Li²⁺ in a spherical cavity with a harmonic potential and a Robin wall: Temple and Lehmann bounds

In atomic units, H = −½∇² − 3/r + ½r² acts in the 3D continuum region r < 1.5, with ∂ψ/∂r = −2ψ at r = 1.5. Enclose E, the lowest level with ℓ = 1. Levels are counted within that sector.

Bounds, including intermediate ones, are rounded outwards (lower ones down, upper ones up). Gaps and percentages come from the printed numbers.

If E < ρ ≤ E₂, the second level, then (H − E)(H − ρ) ≥ 0. That gives Temple's E ≥ ⟨H⟩ − variance/(ρ − ⟨H⟩) whenever ⟨H⟩ < ρ. A polynomial with one node whose local energy Hψ/ψ is proved to exceed 5.31 shows that E₂ does too. Rounding down, take ρ = 5.3.

Put r = 1.5x and write the radial function as r f(x). On 0 < x < 1,
  Hf = [−16x f″ − 64f′ − (144 − 81x³)f]/(72x).
The measure is x⁴ dx, and f needs f′(1) = −4f(1). The first three basis functions are
  f₁ = 5 − 4x,  Hf₁ = −(58/9)/x + 8 + (45/8)x² − (9/2)x³
  f₂ = 6x − 5x²,  Hf₂ = −(16/3)/x − 8/9 + 10x + (27/4)x³ − (45/8)x⁴
  f₃ = 7x² − 6x³,  Hf₃ = −140/9 + 10x + 12x² + (63/8)x⁴ − (27/4)x⁵
i, j | ⟨fᵢ, fⱼ⟩ | ⟨fᵢ, Hfⱼ⟩ | ⟨Hfᵢ, Hfⱼ⟩
1, 1 | 13/21 | 67/420 | 7301191/5987520
1, 2 | 1/2 | 8059/30240 | 57829/31680
2, 2 | 53/126 | 3869/9240 | 2615447/926640
1, 3 | 5/12 | 12883/41580 | 112078783/51891840
2, 3 | 13/36 | 26969/55440 | 25972129/7413120
3, 3 | 157/495 | 14917/25740 | 120561407/25945920

Alone, f₁ has ⟨H⟩ = 67/260 ≈ 0.2577 and variance 1.903. Subtracting 1.903/5.042 ≈ 0.3774 gives E ≥ −0.120.
The 2×2 secular equation ε² − 5.75475ε − 0.406683 ≈ 0 has roots −0.069821 and 5.8246 (rounded up), so E ≤ −0.069821. Lehmann's vector, which maximizes the Temple bound, is near
  f = 2f₁ − f₂ = 10 − 14x + 5x²,
  Hf = −(68/9)/x + 152/9 − 10x + (45/4)x² − (63/4)x³ + (45/8)x⁴,
with ⟨H⟩ = −191/18645 ≈ −0.0102 and variance 0.4442. Subtracting 0.4442/5.310 ≈ 0.0837 gives E ≥ −0.0939.
The 3×3 secular equation ε³ − 21.8662ε² + 86.6659ε + 7.72517 ≈ 0 has roots −0.087210, 5.3281 and 16.626 (rounded up), so E ≤ −0.087210. Lehmann's vector is near
  f = 19f₁ − 23f₂ + 8f₃ = 95 − 214x + 171x² − 48x³,
  Hf = (2/9)/x + 48 − 150x + (1623/8)x² − (963/4)x³ + (1539/8)x⁴ − 54x⁵,
with ⟨H⟩ ≈ −0.06783 and variance 0.1073. Subtracting 0.1073/5.368 ≈ 0.01999 gives E ≥ −0.0879.

More polynomials close the gap, which is given relative to Δ = E₂ − E ≈ 5.40:
functions | Ritz upper | Temple with Ritz's vector | Lehmann lower | gap/Δ | seconds
1 | 0.26 | −0.12 | −0.12 | 0.070 | 0.001
2 | −0.069 | −0.125 | −0.093 | 0.0044 | 0.002
3 | −0.08721 | −0.08826 | −0.08776 | 1.0e-4 | 0.004
4 | −0.08735878 | −0.08735996 | −0.08735935 | 1.1e-7 | 0.005
6 | −0.087358860 | −0.087358929 | −0.087358915 | 1.0e-8 | 0.008

At ρ = 5.3, raising the lower bound from −0.08776 to −0.087358915 closes 73% of the 3-function gap.

Local-energy bounds on the same level as the outer wall moves:
outer wall's r | lower | upper
1.05 | 0.5702 | 0.5703
1.35 | 0.0278 | 0.0279
1.5 | −0.0874 | −0.0873
1.95 | −0.1896 | −0.1895
The level crosses zero between r = 1.35 and 1.5.